Euler–Rayleigh sums for a confined well on the half-line

A particle on the half-line is kept in 0 < x < 1, with ψ(0) = 0 and ψ = 0 at x = 1. It has H = p² − λv, with ħ = 1 and v = (1 − x)². Enclose the coupling λ₁ above which it has a negative level. Also bound the next such coupling λ₂ with the same symmetry.

Bounds are rounded outwards (lower ones down, upper ones up). Gaps and percentages come from the rounded numbers as printed.

Writing ψ = xf(x) makes f a radial function in 3 dimensions, with ∇²f = f″ + 2f′/x and weight x². The wall sets f(1) = 0. The regular solution of −∇²f = λvf is Σ(−λ)ᵏfₖ, with f₀ = 1, and each xⁿ in vfₖ puts xⁿ⁺²/((n + 2)(n + 3)) into fₖ₊₁. With cₖ = fₖ(1), Σ(−λ)ᵏcₖ is entire of order ½ and equals Π(1 − λ/λⱼ). Newton's identities give sₖ = Σλⱼ⁻ᵏ, and sₖ^(−1/k) < λ₁ < sₖ₋₁/sₖ.

Order 1:
  f₁ = x²/6 − x³/6 + x⁴/20
  c₁ = 1/6 − 1/6 + 1/20 = 1/20
  s₁ = c₁ = 1/20
so λ₁ ≥ 20.

Order 2:
  f₂ = x⁴/120 − x⁵/60 + 11x⁶/840 − x⁷/210 + x⁸/1440
  c₂ = 1/120 − 1/60 + 11/840 − 1/210 + 1/1440 = 1/1440
  s₂ = c₁s₁ − 2c₂ = 1/400 − 1/720 = 1/900
so λ₁ ≥ 30 and λ₁ ≤ 45.

Order 3:
  f₃ = x⁶/5040 − x⁷/1680 + 23x⁸/30240 − x⁹/1890 + 47x¹⁰/221760 − 31x¹¹/665280 + x¹²/224640
  c₃ = 1/5040 − 1/1680 + 23/30240 − 1/1890 + 47/221760 − 31/665280 + 1/224640 = 1/224640
  s₃ = c₁s₂ − c₂s₁ + 3c₃ = 1/18000 − 1/28800 + 1/74880 = 1/29250
so λ₁ ≥ 30.81 and λ₁ ≤ 32.5.

So 30.81 ≤ λ₁ ≤ 32.50, a gap of 5.5% of λ₁ itself. Numerically (uncertified) λ₁ ≈ 30.933. On the same scale the lower bounds 20.00, 30.00 and 30.81 miss it by 35%, 3.0% and 0.40%, and the upper bounds 45.00 and 32.50 by 45% and 5.1%.

Removing the first term from s₂, which works best, gives λ₂ ≥ (1/900 − 1/32.5²)^(−1/2) ≥ 78, against about 139.5 (uncertified).